Two equal rooms joined by two doors

The hard box 0 < x < 12, 0 < y < 12 has a thin hard wall at x = 6, open for 1 < y < 2 and 5 < y < 7. Bound the lowest levels of the continuum −∇².

Bounds, including those on the lowest level's shift, are rounded outwards (lower ones down, upper ones up). Gaps and the shift come from the printed numbers.

Without the wall, the first levels are π²/72 = 0.1371 and 5π²/144 = 0.34269. With the doors shut, the first is 5π²/144 = 0.34269. At energy E, the mode sin qy with q = mπ/12 has κ = √(q² − E), and with unit value at the wall and zero at both ends, its slope drops there by D = 2κ coth 6κ.

Weinstein's method lowers the levels by relaxing ψ = 0 on the wall to the single condition ∫gψ dy = 0. Take g = 1 on (0.75, 1), 1 on (2, 2.25), 1 on (2.25, 4.75), 5 on (4.75, 5), 6 on (7, 7.25) and 1 on (7.25, 12), so that G = ∫g sin qy dy = [cos(3q/4) − cos(q) + cos(2q) + 4 cos(19q/4) − 5 cos(5q) + 6 cos(7q) − 5 cos(29q/4) − cos(12q)]/q. At E = 0.296:

m | κ | D | G | G²/D ≤
1 | 0.47693i | −3.317 | 7.360 | −16.33
2 | 0.1478i | 0.2410 | −0.9832 | 4.02
3 | 0.5664 | 1.135 | 1.807 | 2.88
4 | 0.8948 | 1.790 | −1.004 | 0.57
5 | 1.1906 | 2.381 | −0.927 | 0.37
6 | 1.4736 | 2.947 | −1.2732 | 0.56
7 | 1.750 | 3.500 | 2.426 | 1.69
8 | 2.0225 | 4.045 | −0.303 | 0.03
9 | 2.2925 | 4.585 | −1.914 | 0.80
10 | 2.561 | 5.122 | −0.054 | 0.01

The later terms add at most 5.01, for a total of at most −0.39. A negative total means that the constraint removes the one level below E, so λ₁ ≥ 0.296. From above, let ψ solve −∇²ψ = Eψ in each room. Across the doors it is piecewise linear, with 0 at the ends and 1 at 1.5, 6 at 5.5, 6 at 6 and 6 at 6.5. Its transform is F = [−2 sin(q) + 4 sin(3q/2) − 2 sin(2q) − 12 sin(5q) + 12 sin(11q/2) + 12 sin(13q/2) − 12 sin(7q)]/q². At E = 0.32:

m | κ | D | F | F²D ≤
1 | 0.501459i | −7.5054 | 9.1270 | −625.2
2 | 0.2141i | 0.1260 | 0.352 | 0.1
3 | 0.5448 | 1.093 | −7.978 | 69.6
4 | 0.8813 | 1.763 | 0.489 | 0.5
5 | 1.1805 | 2.361 | 7.933 | 148.6
6 | 1.4654 | 2.931 | 0.336 | 0.4
7 | 1.743 | 3.486 | −6.022 | 126.5
9 | 2.2873 | 4.575 | 4.541 | 94.4
10 | 2.556 | 5.112 | −0.306 | 0.5
11 | 2.8237 | 5.647 | −3.5605 | 71.6

The modes that the table skips have F = 0. The later terms add at most 111.7, for a total of at most −1.3. This has the sign of ∫|∇ψ|² − Eψ², so λ₁ ≤ 0.32. With several functions of each kind the sums become matrices, whose negative eigenvalues count the levels. The first row below starts afresh, with a constant g on each piece of wall and a single hat function in each door, and later rows subdivide these, most finely near the wall's tips. Levels that the first row already fixes to within 0.05% are left out.

functions g, ψ | λ₁ | λ₃ | λ₅ | λ₁'s gap/shift | time
3, 2 | 0.282 to 0.324 | 0.5367 to 0.5461 | 0.696 to 0.864 | 160% | 0.1 s
13, 8 | 0.3141 to 0.3181 | 0.5425 to 0.5449 | 0.841 to 0.854 | 15% | 0.2 s
26, 16 | 0.31585 to 0.31678 | 0.5440 to 0.5445 | 0.8488 to 0.8512 | 3.5% | 0.3 s
53, 36 | 0.316287 to 0.316378 | 0.5442 to 0.5444 | 0.8500 to 0.8504 | 0.35% | 0.8 s

The shift of λ₁ from the shut room is 0.02631 to 0.02641, and the table divides by the first. This shift is also the splitting from the lowest odd state, since that ignores the doors.